A ladder of bounds on the lowest ¹A₁, ³A₁ and ³B₂ levels of LiH₂³⁺ (isosceles triangle with apex angle 90°, R = 0.8 bohr)

Two electrons move in the continuum around fixed nuclei: H(1) and H(2) are each a distance R from Li, at an angle of 90°, where R = 0.8. In atomic units Ĥ = h₁ + h₂ + 1/r₁₂, with h = −∇²/2 − 1/r_H(1) − 3/r_Li − 1/r_H(2). Energies omit the nuclear repulsion, 2·3/0.8 + 1/1.131 ≈ 8.384. The point group is C2v, with H(1) at (0, 0.57, −0.34), Li at (0, 0, 0.23) and H(2) at (0, −0.57, −0.34). In each of the sectors ¹A₁ (totally symmetric), ³A₁ and ³B₂ (transforming like y), the levels are E₀ ≤ E₁ ≤ …, with each multiplet counted once. Enclose E₀.

Bounds are rounded outwards (lower ones and ρ down, upper ones up). Percentage gaps come from the printed numbers.

The simplest bound unites the centres. With the hydrogen-like g_A = −∇²/2 − 5/r_A, h = (1/5)g_H(1) + (3/5)g_Li + (1/5)g_H(2), so dropping the repulsion and filling each g's shells gives at least −25 for singlets (1s²) and −15.625 for triplets (1s 2s). The states of h below −1.02 are counted by the eigenvalues above 1 of its Birman–Schwinger kernel. Expanding that in 1518 Sturmians, with a bound on the rest, shows that eigenvalue number 15 is at most 0.891, so there are only 14: 7×a₁ + 3×b₂ + 3×b₁ + a₂. Gaussian orbitals |i⟩ approximate those, and 6×a₁ + 3×b₂ + 3×b₁ + a₂ more, marked °, allow for correlation. Bounds on their residuals prove h ≥ Σ eᵢ|i⟩⟨i| − 1.02(1 − P), where P projects on all 27. These are the main ones used below, with their radius about the centre of charge, their mean inverse distance from each kind of centre (which shows where they sit) and their e:

orbital | √⟨r²⟩ | ⟨1/r_H(1)⟩ | ⟨1/r_Li⟩ | e
1a₁ | 0.574 | 1.31 | 3.02 | −7.028
2a₁ | 1.14 | 1.19 | 1.24 | −3.132
1b₂ | 1.16 | 1.23 | 1.08 | −3.086
3a₁ | 1.7 | 0.65 | 0.94 | −2.303
4a₁ | 2.3 | 0.61 | 0.57 | −1.447
2b₂ | 2.2 | 0.61 | 0.59 | −1.446
5a₁ | 2.6 | 0.52 | 0.54 | −1.359
3b₂ | 2.8 | 0.52 | 0.50 | −1.348
4b₂° | 2.4 | 0.81 | 0.76 | −0.516

¹A₁ has 13·14/2 (a₁⊗a₁) + 6·7/2 (b₂⊗b₂) + 6·7/2 (b₁⊗b₁) + 2·3/2 (a₂⊗a₂) = 136 configurations. ³A₁ has 13·12/2 (a₁⊗a₁) + 6·5/2 (b₂⊗b₂) + 6·5/2 (b₁⊗b₁) + 2·1/2 (a₂⊗a₂) = 109 configurations. ³B₂ has 13·6 (a₁⊗b₂) + 6·2 (b₁⊗a₂) = 90 configurations. Without repulsion a configuration has its bare energy, the sum of its e. A state with an electron outside P is only known to lie above −7.028 − 1.02 = −8.048, a ceiling on every bound from these orbitals. Bazley's projection restores part of the repulsion: by Cauchy–Schwarz, 1/r₁₂ is at least the operator that is (Q r₁₂ Q)⁻¹ on a set Q of configurations and 0 elsewhere, so that replacement lowers every level.

Alone in Q, a configuration is lifted by 1/⟨r₁₂⟩, which is less than its true ⟨1/r₁₂⟩, while the others stay at their bare energies. The lowest few are:

sector | configuration | bare | ⟨r₁₂⟩ | bare + 1/⟨r₁₂⟩ | ⟨1/r₁₂⟩
¹A₁ | (1a₁)² | −7.028 − 7.028 = −14.056 | 0.7064 | −12.64 | 1.91
¹A₁ | 1a₁ 2a₁ | −7.028 − 3.132 = −10.160 | 1.131 | −9.28 | 1.23
¹A₁ | 1a₁ 3a₁ | −7.028 − 2.303 = −9.331 | 1.602 | −8.71 | 0.879
¹A₁ | 1a₁ 4a₁ | −7.028 − 1.447 = −8.475 | 2.253 | −8.03 | 0.571
³A₁ | 1a₁ 2a₁ | −7.028 − 3.132 = −10.160 | 1.289 | −9.38 | 0.911
³A₁ | 1a₁ 3a₁ | −7.028 − 2.303 = −9.331 | 1.647 | −8.72 | 0.715
³A₁ | 1a₁ 4a₁ | −7.028 − 1.447 = −8.475 | 2.262 | −8.03 | 0.537
³A₁ | 1a₁ 5a₁ | −7.028 − 1.359 = −8.387 | 2.516 | −7.99 | 0.487
³B₂ | 1a₁ 1b₂ | −7.028 − 3.086 = −10.114 | 1.280 | −9.33 | 0.917
³B₂ | 1a₁ 2b₂ | −7.028 − 1.446 = −8.474 | 2.064 | −7.99 | 0.575
³B₂ | 1a₁ 3b₂ | −7.028 − 1.348 = −8.376 | 2.682 | −8.00 | 0.463
³B₂ | 1a₁ 4b₂° | −7.028 − 0.516 = −7.544 | 2.139 | −7.08 | 0.688

With Q made of all configurations of the lowest orbitals (21 s in all), each sector's first two levels are bounded as follows:

orbitals | size of Q in ¹A₁ | E₀ ≥ | E₁ ≥ | size of Q in ³A₁ | E₀ ≥ | E₁ ≥ | size of Q in ³B₂ | E₀ ≥ | E₁ ≥
1 | 1 | −12.641 | −10.160 | 0 | −10.160 | −9.331 | 0 | −10.114 | −8.474
2 | 3 | −12.612 | −9.331 | 1 | −9.385 | −9.331 | 0 | −10.114 | −8.474
3 | 4 | −12.604 | −9.331 | 1 | −9.385 | −9.331 | 2 | −9.331 | −8.474
4 | 5 | −12.600 | −9.331 | 1 | −9.385 | −9.331 | 2 | −9.331 | −8.474
6 | 12 | −12.566 | −9.231 | 6 | −9.369 | −8.718 | 4 | −9.320 | −8.474
9 | 20 | −12.562 | −9.212 | 11 | −9.359 | −8.717 | 11 | −9.318 | −8.376
14 | 41 | −12.549 | −9.208 | 27 | −9.355 | −8.699 | 24 | −9.300 | ceiling
20 | 81 | −12.510 | −9.160 | 61 | −9.328 | −8.682 | 54 | −9.273 | ceiling
27 | 136 | −12.375 | −9.096 | 109 | −9.300 | −8.660 | 90 | −9.244 | ceiling

For a normalized ψ of K symmetrized correlated Gaussians, λ = ⟨Ĥ⟩ is an upper bound and r = (Ĥ − λ)ψ is the residual. If λ < ρ ≤ E₁, then (Ĥ − E₀)(Ĥ − ρ) ≥ 0, which gives Temple's E₀ ≥ λ − ‖r‖²/(ρ − λ). Even with half its kinetic energy, h is certified to stay above −11.8. So with T the electrons' kinetic energy and any s > 0, Ĥ + c ≥ (T + s)/2 for c = 23.6 + s/2. Dividing the product by Ĥ + c discounts the residual's short wavelengths, and gives the weighted bound E₀ ≥ λ − μ(ρ + c)/(ρ − λ) for a certified μ ≥ 2⟨r|(T + s)⁻¹|r⟩. Both norms are rounded up far enough to cover the rounding of λ.

¹A₁ has ρ = −9.096, s = 5 and c = 26.1:

K | λ | ‖r‖² | μ | Temple's bound | weighted bound | seconds
4 | −12.211 | 25.6 | 0.144 | −20.43 | −12.998 | 0.3
8 | −12.262 | 12.3 | 0.0359 | −16.15 | −12.455 | 0.7
16 | −12.2767 | 7.46 | 0.00714 | −14.63 | −12.3149 | 1.6
32 | −12.27918 | 2.45 | 0.000864 | −13.049 | −12.28380 | 3.2
64 | −12.279501 | 1.20 | 6.71×10⁻⁵ | −12.657 | −12.279860 | 8.6
128 | −12.2795236 | 0.473 | 5.59×10⁻⁶ | −12.429 | −12.2795535 | 26
256 | −12.27952539 | 0.286 | 8.20×10⁻⁷ | −12.3694 | −12.27952977 | 94

In the last row ρ − λ = 3.18352539, so the weighted bound subtracts 8.20×10⁻⁷·17.004/3.18352539 ≤ 0.00000438.

³A₁ has ρ = −8.66, s = 5 and c = 26.1:

K | λ | ‖r‖² | μ | Temple's bound | weighted bound | seconds
4 | −9.122 | 19.3 | 0.201 | −50.9 | −16.710 | 0.3
8 | −9.236 | 11.9 | 0.0926 | −29.9 | −12.040 | 0.6
16 | −9.279 | 8.57 | 0.0197 | −23.2 | −9.835 | 1.4
32 | −9.2877 | 3.96 | 0.00320 | −15.60 | −9.3767 | 3.3
64 | −9.28899 | 1.58 | 0.000351 | −11.81 | −9.29873 | 8.1
128 | −9.28912 | 0.474 | 4.70×10⁻⁵ | −10.043 | −9.29043 | 24
256 | −9.289136 | 0.345 | 8.31×10⁻⁶ | −9.838 | −9.289367 | 83

In the last row ρ − λ = 0.629136, so the weighted bound subtracts 8.31×10⁻⁶·17.44/0.629136 ≤ 0.000231.

³B₂ has ρ = −8.048, s = 5 and c = 26.1:

K | λ | ‖r‖² | μ | Temple's bound | weighted bound | seconds
4 | −9.155 | 15.9 | 0.132 | −23.6 | −11.308 | 0.3
8 | −9.210 | 10.4 | 0.0448 | −18.17 | −9.906 | 0.7
16 | −9.229 | 5.95 | 0.0103 | −14.27 | −9.387 | 1.5
32 | −9.2333 | 2.21 | 0.00162 | −11.10 | −9.2580 | 3.0
64 | −9.23395 | 1.11 | 0.000192 | −10.170 | −9.23688 | 7.8
128 | −9.234019 | 0.434 | 2.33×10⁻⁵ | −9.600 | −9.234374 | 23
256 | −9.2340268 | 0.220 | 3.34×10⁻⁶ | −9.420 | −9.2340777 | 86

In the last row ρ − λ = 1.1860268, so the weighted bound subtracts 3.34×10⁻⁶·18.052/1.1860268 ≤ 0.0000509.

Here are the lower bounds together. In brackets is each one's gap to the best upper bound, relative to the ionization energy (the ion's ground energy, from a separate trial function, less this level's upper bound: −7.027 + 12.279 = 5.252 for ¹A₁, −7.027 + 9.289 = 2.262 for ³A₁, −7.027 + 9.234 = 2.207 for ³B₂).

method | ¹A₁ | ³A₁ | ³B₂
united centres | −25 (242%) | −15.625 (280%) | −15.625 (290%)
bare | −14.056 (34%) | −10.160 (38%) | −10.114 (40%)
Bazley, one configuration | −12.641 (6.9%) | −9.385 (4.2%) | −9.333 (4.5%)
Bazley, 27 orbitals | −12.375 (1.8%) | −9.300 (0.48%) | −9.244 (0.45%)
Temple | −12.3694 (1.7%) | −9.838 (24%) | −9.420 (8.4%)
weighted | −12.27952977 (0.000083%) | −9.289367 (0.010%) | −9.2340777 (0.0023%)
E₀ ∈ | [−12.27952977, −12.27952539] | [−9.289367, −9.289136] | [−9.2340777, −9.2340268]

³A₁ − ¹A₁ is in [2.99015839, 2.99039377], and the first row whose bound on ³A₁ proves that order is "bare". ³B₂ − ¹A₁ is in [3.04544769, 3.04550297], and the first row whose bound on ³B₂ proves that order is "bare". Adding at least 8.383 for the centres puts ¹A₁ above −3.897, at least 3.325 above separated ground-state Li⁺ + H⁺ + H⁺ (at most −(3 − 5/16)² ≤ −7.222, by a screened 1s² trial function). Adding at least 8.383 for the centres puts ³A₁ above −0.907, at least 4.093 above separated ground-state Li²⁺ + H + H⁺ (−9/2 − 1/2 = −5). The lowest triplet is ³A₁, as the same methods give ³B₂ ≥ −9.2340777, ³B₁ ≥ −8.851 and at least −8.048 in every other sector. The last trial functions have these means, which are not bounds (Σ runs over the electrons, and equivalent centres are averaged):

state | kinetic energy | r₁₂ | 1/r₁₂ | Σ1/r_H(1) | Σ1/r_Li
¹A₁ | 7.825 | 0.805 | 1.645 | 2.627 | 5.499
³A₁ | 6.955 | 1.42 | 0.827 | 2.396 | 4.093
³B₂ | 6.622 | 1.40 | 0.839 | 2.449 | 3.932